Weighted clusters for the SU(4) Heisenberg model on the frustrated bilayer honeycomb lattice, J = (1, 0.8, 0.5)

SU(4) spins, each with four colours, sit on the infinite frustrated bilayer honeycomb lattice. Its 2D cell has four sites (A1 to A4), and A4(−1,0) is A4 shifted by (−1,0) cells. Each cell's 14 bonds form three symmetry classes:
class 1, J₁ = 1: A1–A4, A1–A4(−1,0), A1–A4(0,−1), A2–A3, A2–A3(1,0), A2–A3(0,1) (in a layer, making separate nets)
class 2, J₂ = 0.8: A1–A3, A2–A4 (rungs, making dimers)
class 3, J₃ = 0.5: A1–A2, A1–A2(−1,0), A1–A2(0,−1), A3–A4, A3–A4(−1,0), A3–A4(0,−1) (diagonals between the layers, making separate nets)
H = Σ J Pᵢⱼ counts each bond once. Pᵢⱼ swaps two sites' colours. Bound the ground-state energy per site, e.

Bounds are rounded outwards (lower ones down, upper ones up), and a tiny safety margin can shift even round values. Unless stated otherwise, gaps and percentages come from the printed numbers.

Let p₁, p₂, p₃ be the means of ⟨P⟩ over each class. Then e = 1.5 p₁ + 0.4 p₂ + 0.75 p₃. The contents of Young diagrams with at most four rows show 3p₁ + p₂ ≥ −3 on a four-arm star (A1, A3, A4, A4(−1,0), A4(0,−1)), 3p₁ + p₂ + 3p₃ ≥ −3 on a seven-arm star (A1, A2, A3, A4, A2(−1,0), A2(0,−1), A4(−1,0), A4(0,−1)) and 6p₁ + p₂ + 6p₃ ≥ −5 on a complete multipartite graph of 1 + 1 + 6 sites (A1, A3, A2, A4, A2(−1,0), A2(0,−1), A4(−1,0), A4(0,−1)). Multiplying by 0.25, 0.05 and 0.1 and summing gives e ≥ −1.4000.

Any state bounds e from above. These repeat a unit along the given cell vectors, perhaps with commuting or disjoint gates on top, so that interval arithmetic can evaluate them on the infinite lattice.
optimized unit | repeated by | e ≤
four unentangled spins | (1,0) (0,1) | 10⁻⁶
one 8-site cluster | (1,0) (1,−2) | −0.8112
one 8-site cluster joined by four 2-site gates | (1,0) (1,−2) | −0.8112

For Anderson's cluster bound, spread one cell's total couplings, 6 for p₁, 1.6 for p₂ and 3 for p₃, over the matching terms in a cluster, to make an operator W. Averaged over its symmetry copies, ⟨W⟩ = 4e in the ground state, so e ≥ λ/4 for its lowest eigenvalue λ. The weights can be tuned, and other terms added with weights that cancel over equivalent places, since neither changes that average. These are five of 29 clusters tried with tuned weights, each the best trade-off of bound and simplicity in its size range, except IV, picked as a weaker contrast:
I, A1 with four of its seven neighbours: A1, A3, A4, A4(−1,0), A4(0,−1)
II, A1 with six of its seven neighbours: A1, A4, A3, A4(−1,0), A4(0,−1), A2(−1,0), A2(0,−1)
III, a class-2 bond with its six neighbours: A1, A3, A2, A4, A2(−1,0), A2(0,−1), A4(−1,0), A4(0,−1)
IV, a class-3 bond with six of its ten neighbours: A1, A2, A3, A4, A1(1,0), A1(0,1), A2(−1,0), A2(0,−1)
V, A1 with its seven neighbours and two further sites: A1, A4, A3, A2, A4(−1,0), A4(0,−1), A2(−1,0), A2(0,−1), A1(1,−1), A1(−1,1)

The table has certified lower bounds on e, with the number of free weights in brackets. The gap is from a row's best bound to the best trial state's energy, relative to 1.4737, that state's depth below the infinite-temperature energy 0.6625.
cluster | sites | bonds by class | equal weights | tuned weights | added pair terms | added three-site terms | gap | seconds
I | 5 | 3+1+3 | −1.9001 | none free | none free | none free | 74% | <0.1
II | 7 | 5+3+5 | −1.3953 | −1.3100 (5) | −1.3052 (8) | −1.2749 (22) | 31% | 0.8
III | 8 | 6+4+6 | −1.3831 | −1.2267 (1) | none free | −1.2267 (2) | 28% | 0.4
IV | 8 | 6+2+6 | −1.7848 | −1.5251 (3) | −1.4195 (4) | −1.3697 (9) | 38% | 0.8
V | 10 | 8+4+8 | −1.4574 | −1.1798 (10) | −1.1756 (17) | not run | 25% | 6
On V, tuned weights close 43% of the gap from −1.4574 and added pair terms 0.65%. The 7 sites of II beat the 8 of IV by 0.0948.

Number the sites of V from 1 to 10. Each row's terms share its weight evenly.
for | terms | equal weight | mean in a ground state of that W | tuned weight
p₁ | 1–2 | 0.75 | −0.569 | 0.88
p₁ | 1–5, 1–6 | 1.5 | −0.496 | 1.94
p₁ | 3–4 | 0.75 | −0.594 | 0.96
p₁ | 3–7, 3–8 | 1.5 | −0.533 | 1.99
p₁ | 5–10, 6–9 | 1.5 | −0.958 | 0.23
p₂ | 1–3 | 0.4 | 0.847 | 1.19
p₂ | 2–4 | 0.4 | −0.926 | 0.03
p₂ | 5–7, 6–8 | 0.8 | −0.948 | 0.38
p₃ | 1–4 | 0.375 | −0.201 | 0.51
p₃ | 1–7, 1–8 | 0.75 | −0.222 | 0.92
p₃ | 2–3 | 0.375 | −0.236 | 0.57
p₃ | 3–5, 3–6 | 0.75 | −0.217 | 1.11
p₃ | 7–10, 8–9 | 0.75 | −0.925 | −0.11
Equal weights let p₂ be −0.948 on 5–7 but 0.847 on the equivalent 1–3. Tuning gives these two terms the weights 0.19 and 1.2, and both means become −0.902 in a mixture of the tuned W's lowest states. For the Young diagrams [3,3,3,1], [3,3,2,2], [4,3,2,1], [4,4,1,1], [5,3,1,1], W's lowest levels are −4.7192, −4.7191, −4.7165, −4.7147, −4.7080, and no other sector goes below the least of them. With these rounded weights, interval Cholesky factorization proves W ≥ −4.7193, so e ≥ −1.1799. The table's −1.1798 comes from a separate certificate, with the weights tuned to seven decimals.

That optimum still tells apart operators that the lattice makes equivalent. Added terms equalize the sets (a) and (b) in turn.
set | added terms | mean just before its turn | weight
(a) | P on 2–7, 2–8 | 0.636 | 0.04
(a) | P on 3–9, 3–10 | 0.460 | −0.107
(a) | P on 4–5, 4–6 | 0.631 | 0.029
(a) | P on 5–8, 6–7 | 0.576 | 0.038
(b) | P on 1–9, 1–10 | 0.397 | 0.064
(b) | P on 2–5, 2–6 | 0.331 | −0.005
(b) | P on 4–7, 4–8 | 0.330 | −0.044
(b) | P on 5–6 | 0.341 | 0.009
(b) | P on 7–8 | 0.339 | −0.024
The 13 earlier weights are now 0.891, 1.831, 1.057, 2.102, 0.119, 1.472, 0.009, 0.119, 0.458, 0.896, 0.559, 1.141, −0.054. With this rounding, W ≥ −4.7029, so e ≥ −1.1758, a gain of 0.0041. With unrounded weights, the two steps bring 87% and 13% of the gain. The table's −1.1756 comes from a separate certificate, with the weights tuned to seven decimals.

The best lower bound is the table's entry for V with added pair terms, whose certificate isn't printed. So −1.1756 ≤ e ≤ −0.8112, which is 0.8112 to 1.1756 below the unentangled state's 0.
uncertified mean | optimum of cluster V | best trial state | difference × coefficient in e
p₁ | −0.4185 | −0.2025 | 0.3240
p₂ | −0.9172 | −0.9820 | −0.0259
p₃ | −0.2413 | −0.1530 | 0.0662
The last column adds up to 0.3643, which differs from cluster V's gap of 0.3644 owing to rounding.

Retuning cluster III, without added terms, at other values of J₃ gives these bounds, beside its uncertified means:
J₃ | e ≥ | p₁ | p₂ | p₃
−0.1 | −1.4959 | −0.96 | −0.01 | 0.30
0.1 | −1.4056 | −0.97 | −0.0001 | 0.30
0.3 | −1.3157 | −0.97 | 0.02 | 0.30
0.7 | −1.2602 | −0.38 | −0.98 | −0.28
0.9 | −1.3510 | −0.35 | −1.00 | −0.32
1.3 | −1.5593 | −0.29 | −0.98 | −0.38
Used as a trial state at another J₃, the original ground state has energy e + (1.5 p₃)(J₃ − 0.5), which can't be below that row's bound. Since e ≤ −0.8112, J₃ = 1.3 gives p₃ ≥ (−1.5593 + 0.8112)/1.2 ≥ −0.624 and J₃ = −0.1 gives p₃ ≤ (−1.4959 + 0.8112)/(−0.9) ≤ 0.761.